One electron on the bare nuclei of CH₅NOSi (SMILES O=CN[SiH3])

The 9 nuclei of CH₅NOSi are fixed by this idealized Z-matrix, in bohr and degrees:
O1
C2 O1 2.3
N3 C2 2.6 O1 128
Si4 N3 3.3 C2 122 O1 0
H5 C2 2.1 O1 121 N3 180
H6 N3 1.9 C2 122 O1 180
H7 Si4 2.8 N3 110 C2 −65
H8 Si4 2.8 N3 110 C2 65
H9 Si4 2.8 N3 106 C2 180
One nonrelativistic electron in ℝ³ has H = −½Δ − Σ Zᵢ/rᵢ in atomic units. We enclose the deepest levels of this ion, CH₅NOSi³⁹⁺.

Bounds are rounded outwards (lower ones down, upper ones up). Percentages come from the printed numbers.

Near a nucleus Z, the other 8 attract by Φ + U₁ + U₂ + …, where the multipole Uₗ has the angular mean square (Mₗrˡ)²/(2l+1), so M₁ is the field. Its 1s level should be near e = −Z²/2 − Φ. Distances are shown rounded, but all sums use them unrounded.
O1: Φ = 6/2.3 + 7/4.41 + 14/5.85 + 1/3.83 + 1/6.08 + 2×1/6.31 + 1/8.46 ≈ 7.452, so e ≈ −39.452. The fields, 1.1 from C2, 0.41 from Si4, 0.36 from N3, 0.068 from H5 and 4 more, combine to M₁ = 1.84; M₂ = 0.563 and M₃ = 0.220.
N3: Φ = 8/4.41 + 6/2.6 + 14/3.3 + 1/3.88 + 1/1.9 + 2×1/5.01 + 1/4.88 ≈ 9.754, so e ≈ −34.254. The fields, 1.3 from Si4, 0.89 from C2, 0.41 from O1, 0.28 from H6 and 4 more, combine to M₁ = 1.16; M₂ = 0.544 and M₃ = 0.266.
Si4: Φ = 8/5.85 + 6/5.17 + 7/3.3 + 1/6.98 + 1/4.47 + 3×1/2.8 ≈ 6.088, so e ≈ −104.088. The fields, 0.64 from N3, 0.23 from O1, 0.22 from C2, 0.13 from H7 and 4 more, combine to M₁ = 0.974; M₂ = 0.206 and M₃ = 0.089.

Cutting space into disjoint balls and their exterior, with Neumann conditions, lowers every level. For a nucleus alone in a ball of radius d, the slopes of hydrogen's regular s and p solutions at Zd give floors, in units of Z²: Si (d = 1) has its first two levels above −0.501×196 and −0.127×196; O (d = 1) has its first two levels above −0.501×64 and −0.159×64; N (d = 0.8) has its first two levels above −0.503×49 and −0.181×49; C (d = 0.7) has no level under −0.522×36; H (d = 0.6) has no level under −2.557. In Si4's ball the others attract by at most Σ Z/(distance − 1) ≈ 8/4.85 + 6/4.17 + 7/2.3 + 1/5.98 + 1/3.47 + 3×1/1.8, which rounds up to 8.3. The exterior's potential is harmonic, so it is lowest on some ball's surface. For each ball, here are that attraction, the floors under its first two levels, and the floor under the potential on its surface.
ball | others | first | second | surface
O1 | 10.7 | −42.8 | −20.9 | −18.7
C2 | 13.4 | −32.2 | – | −22.0
N3 | 13.2 | −37.9 | −22.1 | −22.0
Si4 | 8.3 | −106.5 | −33.2 | −22.3
H6 (the worst H) | 13.1 | −15.7 | – | −14.8
So at most 3 levels lie under ρ = −33.2, set by Si4's second level, and the ground energy is at least −106.5, against −800 for the united atom. The balls tried give no ρ a full hartree above the 1s levels of C, so those aren't enclosed.

With that count, Temple's lower bound lies about σ²/(−33.2 − e) under the energy of a trial function with variance σ². A plain 1s has σ² ≈ M₁²/Z² + 9M₂²/2Z⁴ + 45M₃²/Z⁶. The factor 1 + Σ Uₗ(1/(lZ²) + r/((l+1)Z)), over l ≤ L, cancels those multipoles and gains about 9M₁²/4Z⁴ + 15M₂²/2Z⁶ + 525M₃²/8Z⁸.
O1: σ² ≈ 1.84²/64 + 0.563²/910 + 0.220²/5825 ≈ 0.053, and with every remainder bounded it is at most 0.054, costing 0.054/6.25 = 0.0086. Polarizing gains 0.0019 + 9.1×10⁻⁶ + 1.9×10⁻⁷, and leaves σ² ≤ 0.00051, 4.1×10⁻⁵, 2.9×10⁻⁵ for L = 1, 2, 3.
N3: σ² ≈ 1.16²/49 + 0.544²/534 + 0.266²/2614 ≈ 0.028, and with every remainder bounded it is at most 0.029, costing 0.029/1.05 = 0.028. Polarizing gains 0.0013 + 1.9×10⁻⁵ + 8.1×10⁻⁷, and leaves σ² ≤ 0.00063, 4.8×10⁻⁵, 1.5×10⁻⁵ for L = 1, 2, 3.
Si4: σ² ≈ 0.974²/196 + 0.206²/8537 + 0.089²/167323 ≈ 0.0048, and with every remainder bounded it is at most 0.0049, costing 0.0049/70.9 = 6.9×10⁻⁵. Polarizing gains 5.6×10⁻⁵ + 4.2×10⁻⁸ + 3.5×10⁻¹⁰, and leaves σ² ≤ 5.5×10⁻⁶, 7.4×10⁻⁸, 2.3×10⁻⁸ for L = 1, 2, 3.

Lehmann's method treats the 3 functions together: if (H−λ)(H−ρ) is negative on the span of m of them, m levels lie between λ and ρ. Terms between sites are bounded by Cauchy–Schwarz. This and Ritz's upper bounds take 0.3 s of interval arithmetic. The table has each level's enclosure without polarization, its widths before rounding as L grows, and the best enclosure.
level | near | L=0 | widths at L=1, 2, 3 | best | width/Φ
1 | Si4 | [−104.087770, −104.087701] | 8×10⁻⁸, 1×10⁻⁹, 3×10⁻¹⁰ | [−104.087756917, −104.087756916] | 2×10⁻⁸%
2 | O1 | [−39.4606, −39.4520] | 8×10⁻⁵, 6×10⁻⁶, 4×10⁻⁶ | [−39.453915, −39.453910] | 7×10⁻⁵%
3 | N3 | [−34.281, −34.254] | 0.0006, 4×10⁻⁵, 1×10⁻⁵ | [−34.25537, −34.25535] | 0.0002%

To more digits O1's e is in [−39.4520347, −39.4520346], so level 2 lies between 0.00187 and 0.00189 below it. The balls' −106.5 was 2.3% too low.